Bazley's bounds for two particles in a two-dimensional trap, with dipolar repulsion

Two particles in ℝ² have H = ½(p₁² + p₂² + r₁² + r₂²) + V in oscillator units, with V = 100/r³ at distance r. E is the lowest level with relative angular momentum 4 (as for bosons) and an unexcited centre of mass.

Bounds are rounded outwards (lower ones down, upper ones up). Gaps come from the printed numbers.

Write the state as f(r) times the free r⁴ exp(−r²/4). On f, H = 6 + K + V, and means ⟨…⟩ have the weight r⁹ exp(−r²/2). Here Krᵏ = k rᵏ − k(k + 8) rᵏ⁻², so Kr² = −20 + 2r² and Kr⁴ = −48r² + 4r⁴. ⟨Krᵏ⟩ = 0 and ⟨r⟩ = μ = (315/128)√(π/2) ≈ 3.084328 give ⟨r⁻³⟩ = (1/63)μ, ⟨r⁻¹⟩ = (1/9)μ, ⟨r²⟩ = 10, ⟨r³⟩ = 11μ, ⟨r⁴⟩ = 120, ⟨r⁵⟩ = 143μ, ⟨r⁶⟩ = 1680, ⟨r⁷⟩ = 2145μ, ⟨r⁸⟩ = 26880, ⟨r⁹⟩ = 36465μ and ⟨r¹¹⟩ = 692835μ.

K has eigenfunctions f₀ = 1, f₁ = 1 − (1/10)r² and f₂ = 1 − (1/5)r² + (1/120)r⁴, at 0, 2 and 4, and ⟨f₁²⟩ = ⟨1 − (1/5)r² + (1/100)r⁴⟩ = 1 − 2 + 6/5 = 1/5 and ⟨f₂²⟩ = ⟨1 − (2/5)r² + (17/300)r⁴ − (1/300)r⁶ + (1/14400)r⁸⟩ = 1 − 4 + 34/5 − 28/5 + 28/15 = 1/15. If P projects on the first n, Schwarz's inequality gives Bazley's V ≥ P(PV⁻¹P)⁻¹P. K plus this smaller operator is an n × n matrix with all other levels untouched, so its levels are lower bounds. V⁻¹ = r³/100 needs
⟨f₀|r³|f₀⟩ = ⟨r³⟩ = 11μ
⟨f₀|r³|f₁⟩ = ⟨r³ − (1/10)r⁵⟩ = 11μ − (143/10)μ = −(33/10)μ
⟨f₁|r³|f₁⟩ = ⟨r³ − (1/5)r⁵ + (1/100)r⁷⟩ = 11μ − (143/5)μ + (429/20)μ = (77/20)μ
⟨f₀|r³|f₂⟩ = ⟨r³ − (1/5)r⁵ + (1/120)r⁷⟩ = 11μ − (143/5)μ + (143/8)μ = (11/40)μ
⟨f₁|r³|f₂⟩ = ⟨r³ − (3/10)r⁵ + (17/600)r⁷ − (1/1200)r⁹⟩ = 11μ − (429/10)μ + (2431/40)μ − (2431/80)μ = −(121/80)μ
⟨f₂|r³|f₂⟩ = ⟨r³ − (2/5)r⁵ + (17/300)r⁷ − (1/300)r⁹ + (1/14400)r¹¹⟩ = 11μ − (286/5)μ + (2431/20)μ − (2431/20)μ + (46189/960)μ = (1837/960)μ.
Normalized, V⁻¹ ≈ [[0.3393, −0.2276, 0.03285], [−0.2276, 0.5937, −0.4040], [0.03285, −0.4040, 0.8853]], which is inverted before rounding.
n = 1 gives the level 100/(11μ) ≈ 2.947, but f₁ stays at 2, so only E − 6 ≥ 2.
For n = 2, inverting and adding K gives [[3.968, 1.521], [1.521, 4.267]], with lowest eigenvalue 4.1175 − √(0.1495² + 1.521²) ≈ 2.589 < 4, so E − 6 ≥ 2.589.
For n = 3, inverting and adding K gives [[4.3928, 2.2814, 0.8781], [2.2814, 5.6276, 1.5708], [0.8781, 1.5708, 5.8138]], with lowest eigenvalue 2.621 < 6, so E − 6 ≥ 2.620.

From above, ⟨1/r³ − (1/10)/r⟩ = (1/63)μ − (1/90)μ = (1/210)μ and ⟨1/r³ − (1/5)/r + (1/100)r⟩ = (1/63)μ − (1/45)μ + (1/100)μ = (23/6300)μ give the Ritz matrix [[4.896, 3.284], [3.284, 7.630]], with lowest eigenvalue 6.263 − √(1.367² + 3.284²) ≈ 2.706. Here are the bounds on E − 6, with gaps relative to V's shift of this level, about 2.62.
n | lower | upper | gap
1 | 2.000 | 4.896 | 111%
2 | 2.589 | 2.706 | 4.5%
4 | 2.6240 | 2.6251 | 0.042%
8 | 2.6246879 | 2.6246895 | 6.1×10⁻⁵%
16 | 2.62468879 | 2.62468892 | 5.0×10⁻⁶%
32 | 2.62468886777 | 2.62468886805 | 1.1×10⁻⁸%
Inner projections and Rayleigh–Ritz on 12 powers of r, odd ones included (50 ms), give 2.62468886791 ≤ E − 6 ≤ 2.62468886818. Altogether 8.62468886791 ≤ E ≤ 8.62468886805.